A sum of squares for the XY model in a field on the complete bipartite graph of 2 + 3 sites

Each site has a spin ½ with Pauli matrices X, Y, Z, and a string is a product of these. Enclose the lowest eigenvalue E₀ of
  (a) H = −3X₁X₃ − 3X₁X₄ − 3X₁X₅ − 3X₂X₃ − 3X₂X₄ − 3X₂X₅ + Y₁Y₃ + Y₁Y₄ + Y₁Y₅ + Y₂Y₃ + Y₂Y₄ + Y₂Y₅ − Z₁ − Z₂ − Z₃ − Z₄ − Z₅
  (b) H = 4X₁X₃ + 4X₁X₄ + 4X₁X₅ + 2X₂X₃ + 2X₂X₄ + 2X₂X₅ + Y₁Y₃ + Y₁Y₄ + Y₁Y₅ + 4Y₂Y₃ + 4Y₂Y₄ + 4Y₂Y₅ − Z₁ − 2Z₂ − 3Z₃ − 3Z₄ − 3Z₅

Bounds are rounded outwards (lower ones down, upper ones up). Unless stated otherwise, percentages come from the rounded numbers as printed.

(a) Giving each term its own lowest eigenvalue, E₀ ≥ −29. The aim is to write the energy as a constant plus squares A†A, whose means cannot be negative. H is unchanged by the site permutations (3 4 5), (1 2) and (3 4). Average the ground state over the group that these generate, and write ≃ between operators that then have equal means. Then H ≃ −18X₁X₃ + 6Y₁Y₃ − 2Z₁ − 3Z₃. In A†A, two strings with real coefficients leave a cross term only if they commute, and a relative factor i reverses that. Take
  A₁ = 4 + 8Y₁Y₃ + Y₂Y₄ − Y₂Y₅ − 2Z₁ + 4iY₁X₄ + 2iX₁Y₅ + 8iZ₁Y₃X₄
    A₁†A₁ = 170 + 64Y₁Y₃ + 8Y₂Y₄ − 8Y₂Y₅ − 16Z₁ + 16Y₁Y₂Y₃Y₄ − 16Y₁Y₂Y₃Y₅ + 32Z₁Y₃Y₅ − 144X₁X₄ − 2Y₄Y₅ − 4Z₁Y₂Y₄ + 8Y₁Y₂Z₄ + 16Z₁Y₂Y₃Z₄ + 4Z₁Y₂Y₅ + 8Y₁Y₅ ≃ 170 + 72Y₁Y₃ − 16Z₁ + 32Z₁Y₃Y₄ − 144X₁X₃ − 2Y₃Y₄ + 8Y₁Y₂Z₃ + 16Y₁Z₂Y₃Z₄
  A₂ = 10X₁ − 9X₄ + iY₁ − 2iY₄ + iZ₁Y₃ − iY₂Z₄ + iZ₁Y₅
    A₂†A₂ = 189 − 180X₁X₄ − 20Z₁ + 20Y₁Y₃ + 20Y₁Y₅ − 36Z₄ + 18Y₂Y₄ − 4Y₁Y₄ − 2Y₁Y₂Z₄ − 4Z₁Y₃Y₄ − 4Z₁Y₄Y₅ − 2Z₁Y₂Y₃Z₄ + 2Y₃Y₅ − 2Z₁Y₂Z₄Y₅ ≃ 189 − 180X₁X₃ − 20Z₁ + 54Y₁Y₃ − 36Z₃ − 2Y₁Y₂Z₃ − 8Z₁Y₃Y₄ − 4Y₁Z₂Y₃Z₄ + 2Y₃Y₄
Let W = A₁†A₁ + 4A₂†A₂, and compare it with the energy term by term:
operator | coefficient in W | in 48H
X₁X₃ | −144 + 4·(−180) = −864 | −864
Y₁Y₃ | 72 + 4·54 = 288 | 288
Z₁ | −16 + 4·(−20) = −96 | −96
Z₃ | 4·(−36) = −144 | −144
Z₁Y₃Y₄ | 32 + 4·(−8) = 0 | 0
Y₃Y₄ | −2 + 4·2 = 6 | 0
Y₁Y₂Z₃ | 8 + 4·(−2) = 0 | 0
Y₁Z₂Y₃Z₄ | 16 + 4·(−4) = 0 | 0
1 | 170 + 4·189 = 926 | 0
So 48H ≃ W − 926 − 6Y₃Y₄. As ⟨W⟩ ≥ 0 and no string's mean exceeds 1 in size, E₀ ≥ (−926 − 6)/48 = −233/12 ≥ −19.4167.

For an upper bound, take these blocks side by side (unnormalized, with Z = 1 on ↑):
  4|↑↑⟩ − 3|↑↓⟩ − 3|↓↑⟩ + 3|↓↓⟩ on sites 1 and 3, with ⟨X₁⟩ = ⟨X₃⟩ = −42/43, ⟨Y₁⟩ = ⟨Y₃⟩ = 0, ⟨Z₁⟩ = ⟨Z₃⟩ = 7/43, ⟨X₁X₃⟩ = 42/43, ⟨Y₁Y₃⟩ = −6/43
  4|↑↑⟩ − 3|↑↓⟩ − 3|↓↑⟩ + 3|↓↓⟩ on sites 2 and 4, with ⟨X₂⟩ = ⟨X₄⟩ = −42/43, ⟨Y₂⟩ = ⟨Y₄⟩ = 0, ⟨Z₂⟩ = ⟨Z₄⟩ = 7/43, ⟨X₂X₄⟩ = 42/43, ⟨Y₂Y₄⟩ = −6/43
  5|↑⟩ − 4|↓⟩ on site 5, with ⟨X₅⟩ = −40/41, ⟨Y₅⟩ = 0, ⟨Z₅⟩ = 9/41
A term's mean is the product of its parts' means in the blocks. This gives ⟨H⟩ = −3·(42/43) − 3·(−42/43)·(−42/43) − 3·(−42/43)·(−40/41) − 3·(−42/43)·(−42/43) − 3·(42/43) − 3·(−42/43)·(−40/41) − 6/43 − 6/43 − 7/43 − 7/43 − 7/43 − 7/43 − 9/41 ≤ −18.4519.

Hence −19.4167 ≤ E₀ ≤ −18.4519, a gap of 5.2% of the trial energy's depth below the spectrum's mean (at 0). Numerically (uncertified) E₀ ≈ −18.9131, so the lower bound has 52% of the slack. Of the unrounded lower bound's slack in the ground state, in shares rounded to add up, the squares in turn hold 54%, 22%, and the leftover terms 24%.

(b) Term by term, E₀ ≥ −45. H is unchanged by the site permutations (3 4 5) and (3 4). Average the ground state over the group that these generate, and write ≃ between operators that then have equal means. Then H ≃ 12X₁X₃ + 6X₂X₃ + 3Y₁Y₃ + 12Y₂Y₃ − Z₁ − 2Z₂ − 9Z₃. Take
  A₁ = 4X₁X₄ − 6Y₂Y₄ − Z₂ + 2iY₂X₃ + 3iX₁Y₃ + 9iX₁Y₂Z₄
    A₁†A₁ = 147 − 8X₁Z₂X₄ + 72Y₂Y₄ + 108X₁X₄ − 4X₂X₃ − 18X₁X₂Z₄ + 36X₁X₃Z₄ + 54Y₂Y₃Z₄ ≃ 147 − 8X₁Z₂X₃ + 72Y₂Y₃ + 108X₁X₃ − 4X₂X₃ − 18X₁X₂Z₃ + 36X₁Z₃X₄ + 54Y₂Y₃Z₄
  A₂ = 9 + 2X₁X₅ + 4X₂X₄ + 2Y₁Y₄ + 2Y₂Y₃ + Y₂Y₄ + Y₂Y₅ − 6Z₄ + 2iY₂X₄ − 3iX₁Y₄
    A₂†A₂ = 160 + 36X₁X₅ + 72X₂X₄ + 36Y₁Y₄ + 36Y₂Y₃ + 42Y₂Y₄ + 18Y₂Y₅ − 104Z₄ + 16X₁X₂X₄X₅ + 8X₁Y₂Y₃X₅ + 4X₁Y₂Y₄X₅ − 24X₁Z₄X₅ − 8Z₂Z₄ − 16Z₂ + 24X₁X₂Z₄ + 8Y₁Y₂Y₃Y₄ + 4Y₁Y₂ + 4Y₁Y₂Y₄Y₅ + 8Y₁Y₂Z₄ − 12Z₁ + 4Y₃Y₄ + 4Y₃Y₅ − 24Y₂Y₃Z₄ + 2Y₄Y₅ − 12Y₂Z₄Y₅ + 36X₁X₄ ≃ 160 + 72X₁X₃ + 72X₂X₃ + 36Y₁Y₃ + 96Y₂Y₃ − 104Z₃ + 16X₁X₂X₃X₄ + 12X₁Y₂Y₃X₄ − 24X₁Z₃X₄ − 8Z₂Z₃ − 16Z₂ + 24X₁X₂Z₃ + 12Y₁Y₂Y₃Y₄ + 4Y₁Y₂ + 8Y₁Y₂Z₃ − 12Z₁ + 10Y₃Y₄ − 36Y₂Y₃Z₄
  A₃ = 3X₁X₄ − 2X₂X₃ + 2Y₁Y₃ − 2Y₂Y₅ − 2iY₂X₃ − 2iX₂Y₃ + 2iX₂Y₄ + iX₁Y₂Z₃
    A₃†A₃ = 34 − 12X₁X₂X₃X₄ − 12X₁Y₂X₄Y₅ − 12X₁X₂Z₄ − 8Z₂ − 8Z₃ − 8Y₁Y₂Y₃Y₅ − 8Y₁Y₂Z₃ + 8Z₂Y₃Y₅ − 8Z₂Y₄Y₅ + 8Z₂Z₃ − 8Y₃Y₄ + 4X₁Z₂X₃ ≃ 34 − 12X₁X₂X₃X₄ − 12X₁Y₂Y₃X₄ − 12X₁X₂Z₃ − 8Z₂ − 8Z₃ − 8Y₁Y₂Y₃Y₄ − 8Y₁Y₂Z₃ + 8Z₂Z₃ − 8Y₃Y₄ + 4X₁Z₂X₃
Let W = 2A₁†A₁ + 3A₂†A₂ + 3A₃†A₃:
operator | in W | in 36H
X₁X₃ | 2·108 + 3·72 = 432 | 432
X₂X₃ | 2·(−4) + 3·72 = 208 | 216
Y₁Y₃ | 3·36 = 108 | 108
Y₂Y₃ | 2·72 + 3·96 = 432 | 432
Z₁ | 3·(−12) = −36 | −36
Z₂ | 3·(−16) + 3·(−8) = −72 | −72
Z₃ | 3·(−104) + 3·(−8) = −336 | −324
X₁Z₂X₃ | 2·(−8) + 3·4 = −4 | 0
X₁X₂Z₃ | 2·(−18) + 3·24 + 3·(−12) = 0 | 0
X₁Z₃X₄ | 2·36 + 3·(−24) = 0 | 0
Y₂Y₃Z₄ | 2·54 + 3·(−36) = 0 | 0
X₁X₂X₃X₄ | 3·16 + 3·(−12) = 12 | 0
X₁Y₂Y₃X₄ | 3·12 + 3·(−12) = 0 | 0
Z₂Z₃ | 3·(−8) + 3·8 = 0 | 0
Y₁Y₂Y₃Y₄ | 3·12 + 3·(−8) = 12 | 0
Y₁Y₂ | 3·4 = 12 | 0
Y₁Y₂Z₃ | 3·8 + 3·(−8) = 0 | 0
Y₃Y₄ | 3·10 + 3·(−8) = 6 | 0
1 | 2·147 + 3·160 + 3·34 = 876 | 0
So 36H ≃ W − 876 + 8X₂X₃ + 12Z₃ + 4X₁Z₂X₃ − 12X₁X₂X₃X₄ − 12Y₁Y₂Y₃Y₄ − 12Y₁Y₂ − 6Y₃Y₄. Thus E₀ ≥ (−876 − 8 − 12 − 4 − 12 − 12 − 12 − 6)/36 = −157/6 ≥ −26.1667.

For an upper bound, take these blocks side by side:
  6|↑↑⟩ + 4|↑↓⟩ − 6|↓↑⟩ − 3|↓↓⟩ on sites 1 and 3, with ⟨X₁⟩ = −96/97, ⟨Y₁⟩ = ⟨Y₃⟩ = 0, ⟨Z₁⟩ = 7/97, ⟨X₃⟩ = 84/97, ⟨Z₃⟩ = 47/97, ⟨X₁X₃⟩ = −84/97, ⟨Y₁Y₃⟩ = −12/97
  4|↑↑↑⟩ + 4|↑↑↓⟩ + 4|↑↓↑⟩ + 3|↑↓↓⟩ − 6|↓↑↑⟩ − 2|↓↑↓⟩ − 2|↓↓↑⟩ on sites 2, 4 and 5, with ⟨X₂⟩ = −80/101, ⟨Y₂⟩ = ⟨Y₄⟩ = ⟨Y₅⟩ = 0, ⟨Z₂⟩ = 13/101, ⟨X₄⟩ = ⟨X₅⟩ = 80/101, ⟨Z₄⟩ = ⟨Z₅⟩ = 43/101, ⟨X₂X₄⟩ = ⟨X₂X₅⟩ = −76/101, ⟨Y₂Y₄⟩ = ⟨Y₂Y₅⟩ = −44/101
This gives ⟨H⟩ = 4·(−84/97) + 4·(−96/97)·(80/101) + 4·(−96/97)·(80/101) + 2·(−80/101)·(84/97) + 2·(−76/101) + 2·(−76/101) − 12/97 + 4·(−44/101) + 4·(−44/101) − 7/97 − 2·(13/101) − 3·(47/97) − 3·(43/101) − 3·(43/101) ≤ −22.0634.

Hence −26.1667 ≤ E₀ ≤ −22.0634, a gap of 19% of the trial energy's depth below the spectrum's mean (at 0). Numerically E₀ ≈ −24.0209, so the lower bound has 52% of the slack. The squares hold 10%, 16%, 18%, and the leftover terms 56%.